An acceptor in a spherical valence band under uniaxial strain

The Luttinger parameters are γ₁ = 1 and γ₂ = γ₃ = 0.35. With spin-3/2 matrices J, in effective atomic units, H = 0.9375p² − 0.35(p·J)² + J_z² − 1/r. Enclose E, the lowest level with F_z = L_z + J_z = 3/2 and even parity, in the 3D continuum.

Bounds are rounded outwards (lower ones down, upper ones up). Gaps and percentages come from the printed numbers.

The bands' inverse masses are 0.3 and 1.7. At p = 0 the states J_z = 3/2, 1/2, −1/2, −3/2 have energies 2.25, 0.25, 0.25 and 2.25, so the lowest edge is E₀ = 0.25. The kinetic energy is ½p·Gp for a 12×12 matrix G, whose symmetric choice has eigenvalues −0.4 (×4), 1.35 (×6) and 2.75 (×2). The momenta commute, so 0.7iε_abc J_c can be added to G_ab for free, which makes them 0.3 (×10) and 4.5 (×2).

The kinetic energy is at least 0.15p², and the sector's lowest Coulomb level has n = 1, so E ≥ −1/(2·0.3·1²) + 0.25 ≥ −1.41667. From above, the trial function e^(−λr) with nℓ, m, spin = 1s, 0, 3/2 has ⟨H⟩ = 0.5λ² − λ + 2.25, and λ = 1 gives E ≤ 1.75.

To prove E ≥ ε, show that H − ε has no negative eigenvalue. For a share t of the kinetic energy, write H − ε = [t(p² + λ²)/2 − 1/r] + W. The bracket is diagonal in the Sturmians, which are Coulomb functions with the common exponent λ and ⟨1/r⟩ = 1. Its entries are tλn − 1, with n = radial nodes + ℓ + 1, so only the first few are negative. W is a sum of squares ‖Xψ‖². Projecting each Xψ on a few Sturmians can only lower it, and leaves a finite matrix (Bazley–Fox).

Take t = 0.29, λ = 2.65 and ε = −0.76827, so that W = ½p·(G − 0.29)p + diag(2.0000075, 0.0000075, 0.0000075, 2.0000075). Drop the last term, which is positive. Let c₁ to c₁₀ be ψ's coefficients on (nℓ, m, spin) = (1s, 0, 3/2), (2s, 0, 3/2), (3s, 0, 3/2), (3d, 2, −1/2), (3d, 1, 1/2), (3d, 0, 3/2), (4s, 0, 3/2), (4d, 2, −1/2), (4d, 1, 1/2), (4d, 0, 3/2). The bracket is nonnegative on all others, and on these it gives
  −0.2315c₁² + 0.537c₂² + 1.3055c₃² + 1.3055c₄² + 1.3055c₅² + 1.3055c₆² + 2.074c₇² + 2.074c₈² + 2.074c₉² + 2.074c₁₀².
Projected on n ≤ 3, the term in p·(G − t)p adds
  0.8467(c₁ + (√2/3)c₂ − (√3/3)c₃ + 1.138c₄ − 1.138c₅ + (70√6/213)c₆ − (1/3)c₇ + 0.4648c₈ − 0.4648c₉ + 0.3286c₁₀)²
  + 0.9408(c₂ − (√2/2)c₇ + (70/71)c₈ − (70/71)c₉ + (35√2/71)c₁₀)²
  + 0.03158(c₄ − (70/141)c₅ + (35√2/141)c₆ + (√6/6)c₈ − 0.2027c₉ + 0.1433c₁₀)²
  + 0.02379(c₅ − 0.2346c₆ + (√6/6)c₉ − 0.09577c₁₀)²
  + 0.01854(c₆ + (√6/6)c₁₀)²
  + 0.02631(c₈ − (70/141)c₉ + (35√2/141)c₁₀)²
  + 0.01983(c₉ − 0.2346c₁₀)²
  + 0.01545(c₁₀)².
The sum has the diagonal 0.615, 1.67, 1.59, 2.43, 2.43, 1.88, 2.64, 3.20, 3.20, 2.65. Eliminating c₁₀ down to c₁ gives the pivots 2.65, 2.97, 2.71, 2.32, 1.82, 2.05, 1.79, 1.40, 0.957, 0.019. With no negative pivots, E ≥ −0.76827.

Now every square is projected on n ≤ N + 1 and ℓ ≤ max ℓ + 1. The upper bound is Rayleigh–Ritz's on n ≤ N, with its own λ, and both are checked in interval arithmetic.
N | max ℓ | functions | λ | t | lower | upper | gap/binding | seconds, given λ
1 | 0 | 1 | 1.6 | 0.295 | −0.15 | 1.8 | 25 | 0.1
2 | 1 | 2 | 1.3 | 0.29 | −0.01 | 1.8 | 23 | 0.09
3 | 2 | 6 | 1.1 | 0.29 | 0.074 | 0.179 | 1.3 | 0.1
5 | 4 | 18 | 0.8 | 0.298 | 0.153 | 0.1730 | 0.26 | 0.1
7 | 5 | 34 | 0.8 | 0.256 | 0.1679 | 0.17236 | 0.057 | 0.1
10 | 6 | 74 | 0.8 | 0.246 | 0.17107 | 0.17179 | 0.0092 | 0.2
14 | 7 | 122 | 0.8 | 0.24 | 0.17145 | 0.171664 | 0.0027 | 0.2
20 | 8 | 242 | 0.8 | 0.24 | 0.171568 | 0.171625 | 7.3e-4 | 0.4
28 | 10 | 442 | 0.8 | 0.24 | 0.171601 | 0.1716201 | 2.4e-4 | 0.8
36 | 12 | 698 | 0.8 | 0.24 | 0.1716107 | 0.1716193 | 1.1e-4 | 2
The binding energy obeys 0.0783807 ≤ E₀ − E ≤ 0.0783893, and relative gaps use its lower end. The earlier lower bounds fall short of the best upper one by 2030% (heaviest mass) and 1200% (the worked projection).

Keeping only the lowest angular momenta, at N = 20 and the same λ, with t searched afresh:
max ℓ | its weight in ψ at N = 36 (uncertified) | lower | upper
0 | 0.0045 | none found | 1.7500
2 | 0.9572 | 0.104 | 0.1775
4 | 0.0367 | 0.1696 | 0.17199
6 | 0.0015 | 0.17151 | 0.171641

The best Ritz function's moments (uncertified), with the first trial's in brackets, are ⟨1/r⟩ ≈ 0.180 (1.00), ⟨r⟩ ≈ 7.01 (1.50), ⟨p²⟩ ≈ 0.299 (1.00), ⟨J_z⟩ ≈ −0.488 (1.50) and ⟨J_z²⟩ ≈ 0.261 (2.25).

Other levels, bounded the same way:
sector | level | lower | upper | level − E ≥ | ≤
F_z = 1/2, even | 1 | −0.48199 | −0.48185 | −0.65361 | −0.65346
F_z = 3/2, odd | 1 | 0.074904 | 0.074912 | −0.096716 | −0.096698
F_z = 1/2, odd | 1 | 0.072628 | 0.072637 | −0.098992 | −0.098973

Varying the coefficient of J_z²:
coefficient of J_z² | E₀ | binding at least | at most
0 | 0 | 0.928476 | 0.928564
0.5 | 0.125 | 0.22848 | 0.22900
1 | 0.25 | 0.078380 | 0.078390
2 | 0.5 | 0.074800 | 0.074802
4 | 1 | 0.073684 | 0.073685